Two qubits with Heisenberg exchange, and one mode with rotating-wave coupling

With Pauli matrices X, Y, Z and an untruncated oscillator a, in units of a's quantum,
H = 0.5(Z₁ + Z₂) − 0.25(X₁X₂ + Y₁Y₂ + Z₁Z₂) + a†a + [(X₁ − X₂ − i(Y₁ − Y₂))a† + h.c.].
Bound the ground energy E from below, by sums of squares and by constraints on the ground state's moments.

Bounds, which may include a small safety margin, are rounded outwards (lower ones down, upper ones up). Gaps and percentages come from the printed numbers.

H is real and commutes with Z₁Z₂(−1)^(a†a) and the relabelling (2 → 1, 1 → 2, a → −a). A Ritz state with up to 4 quanta gives E ≤ −4.24999, which is S ≈ 3.00 below the uncoupled level at −1.250. Dropping the square A†A with A = X₁ − X₂ − i(Y₁ − Y₂) + a leaves −4 − 1.5(Z₁ + Z₂) + 1.75(X₁X₂ + Y₁Y₂) − 0.25Z₁Z₂, so E ≥ −7.2500, a gap of 1.0 S.

Any other squares A†A may be dropped too, if what remains acts on the qubits alone. Letting A combine a, a† and qubit operators of the same symmetry gives −5.6715, closing 53% of that gap. No single further pair of terms, a symmetrized Pauli operator times a lowering and a raising operator, gains much.

Rounded, such a certificate is H = R + Σ Qᵢⱼvᵢ†vⱼ, with Q positive semidefinite and given by its lower triangle:
v = (X₁ − X₂, i(Y₁ − Y₂), X₁Z₂ − Z₁X₂, i(Y₁Z₂ − Z₁Y₂), a, a†),
Q = [1.01; −0.282, 1.01; −0.012, −0.13, 0.02; −0.13, −0.012, 0.008, 0.02; 0.68, −0.68, 0.062, −0.062, 0.717; 0.32, 0.32, −0.062, −0.062, 0, 0.283].
Expanding reproduces H's terms with oscillators, here up to adjoints and relabelling:
X₁a: 0.68 + 0.32 = 1
iY₁a: 0.68 + 0.32 = 1
a†a: 0.717 + 0.283 = 1
X₁Z₂a: 0.062 − 0.062 = 0
iY₁Z₂a: 0.062 − 0.062 = 0
What remains is R = −4.403 + 1.29(X₁X₂ + Y₁Y₂ − Z₁Z₂), whose lowest eigenvalue gives E ≥ −5.693. This short version closes 52% of the first gap.

Allowing every A that is linear in the oscillator is the same as minimizing ⟨H⟩ over moments of degree 2 with all ⟨A†A⟩ ≥ 0, and gives −4.2657. An eigenstate also has ⟨[H, O]⟩ = 0.
A ground state has ⟨O†[H, O]⟩ ≥ 0 as well, since O cannot lower its energy. One case limits the fourth moment:
O = a²: ⟨2(X₁a†²a − X₂a†²a) − 2i(Y₁a†²a − Y₂a†²a) + 2a†²a²⟩ ≤ 0.

With O running over the products whose commutator fits the degree, and ⟨Oᵢ†[H, Oⱼ]⟩ a positive matrix, these constraints leave the bound at −4.2657, a gap of 0.0052 S, both at degree 2 (19 moments, 20 ms) and at degree 4 (44 moments, 60 ms). The solver's residuals are bounded with the ground state's ‖aᵏψ‖ ≤ 4ᵏ, which follows from taking those powers for O. Maximizing ⟨H⟩ under all the constraints gives E ≤ −3.72 with no trial state.

With ⟨H⟩ held below the Ritz bound, the squares and commutators of degree 4, with the limits on fourth moments, enclose these moments of the equal mixture of ground states:
moment | optimum with squares of degree 2 (uncertified) | proved
⟨Z₁⟩ | −0.067 | [−0.08, −0.05]
⟨X₁X₂⟩ | −0.469 | [−0.66, −0.27]
⟨Y₁Y₂⟩ | −0.469 | [−0.66, −0.27]
⟨Z₁Z₂⟩ | 0.062 | [0.05, 0.07]
⟨X₁a⟩ | −0.996 | [−1.35, −0.64]
⟨iY₁a⟩ | −0.996 | [−1.35, −0.64]
⟨a²⟩ | within 1e-4 of 0 | [−1.40, 1.40]
⟨a†a⟩ | 3.551 | [3.07, 4.06]